Relaxation rate of a birth–death process with saturating self-activation

A count n = 0, 1, 2, … rises by one at rate b(n) = 16 + 2n/(n + 1) (inflow + saturating self-activation) and falls by one at rate d(n) = 3n + 0.1n(n − 1) (decay + pairwise competition). Bound the generator's gap Δ, with no cut-off on n.

Bounds are rounded outwards (lower ones down, upper ones up), and the constant B in Hardy's inequality is rounded up. Percentages come from the printed bounds.

For any observable f, the differences f(n+1) − f(n) decay under a tridiagonal matrix whose row n is −d(n), a(n) = b(n) + d(n+1), −b(n+1). Constants drop out, so its lowest level is Δ. A positive trial vector with successive ratios v(n) gives Chen's Barta-type bound Δ ≥ inf κ(n), κ = a(n) − d(n)/v(n−1) − b(n+1)v(n).
With v = 1, κ = (n³ + 18n² + 47n + 20)/[5(n + 1)(n + 2)], and runs 2, 43/15, 97/30, 3.5, 56/15, 83/21, …. Its least value is at n = 0, so Δ ≥ 2.

From π(n+1)/π(n) = b(n)/d(n+1), the equilibrium π runs 0.0051, 0.027, 0.075, 0.135, 0.180, 0.186, 0.156, 0.110, 0.066, 0.034, 0.016, 0.0063, 0.0023, …, with median 5. Hardy's inequality gives Δ ≥ 1/(4B), where B is the largest product of a tail's probability and the resistance Σ1/(πb) between it and the median. From the unrounded π, the largest on each side are 0.243 × 0.739 for n ≤ 3 and 0.235 × 0.666 for n ≥ 7. So Δ ≥ 1/(4 × 0.18) ≥ 1.38.

To force κ ≥ x, take p(n) = b(n+1)v(n) from the pivots p(n) = a(n) − x − b(n)d(n)/p(n−1):
n | b | d | a | p at x = 3.87, rounded down | at 3.89, up
0 | 16 | 0 | 19 | 15.13 | 15.11
1 | 17 | 3 | 23.2 | 15.95 | 15.94
2 | 52/3 | 6.2 | 404/15 | 16.32 | 16.31
3 | 17.5 | 9.6 | 30.7 | 16.53 | 16.51
4 | 17.6 | 13.2 | 34.6 | 16.67 | 16.64
5 | 53/3 | 17 | 116/3 | 16.78 | 16.73
6 | 124/7 | 21 | 1502/35 | 16.87 | 16.79
7 | 17.75 | 25.2 | 47.35 | 16.96 | 16.82
8 | 160/9 | 29.6 | 2339/45 | 17.08 | 16.81
9 | 17.8 | 34.2 | 56.8 | 17.28 | 16.7
10 | 196/11 | 39 | 680/11 | 17.73 | 16.32
11 | 107/6 | 44 | 2011/30 | 18.9 | 15.07
12 | 232/13 | 49.2 | 4709/65 | – | 10.3
13 | 125/7 | 54.6 | 2732/35 | – | −20.49
As p(11) ≥ b(12), continue with v = 1. Then κ(12 + j) − 3.87 ≥ (20j³ + 693j² + 7771j + 27646)/[100(j + 13)(j + 14)] ≥ 0, so Δ ≥ 3.87. The pivot −20.49 shows that a finite block has a level at or below 3.89, so Δ ≤ 3.89.

The same two tests, with x optimized:
pivots kept | tail v | Δ ≥ | Δ ≤ | width over the best upper bound | seconds
3 | 1 | 3.08 | 10.6 | 194% | 0.1
5 | 1 | 3.48 | 6.99 | 90% | 0.1
8 | 1 | 3.793 | 4.62 | 21% | 0.1
10 | 1 | 3.861 | 4.08 | 5.6% | 0.1
13 | 1 | 3.88029 | 3.894 | 0.35% | 0.1
15 | 1 | 3.88110 | 3.8823 | 0.031% | 0.1
18 | 1 | 3.88117 | 3.88119 | <0.001% | 0.1

So 3.88117 ≤ Δ ≤ 3.88119, a width of under 0.001% of the upper bound. Hardy reaches 36% of that bound, and v = 1 reaches 52%. The test function n has ⟨b⟩/Var n ≈ 17.6/4.50, about 1.01 times that bound (uncertified).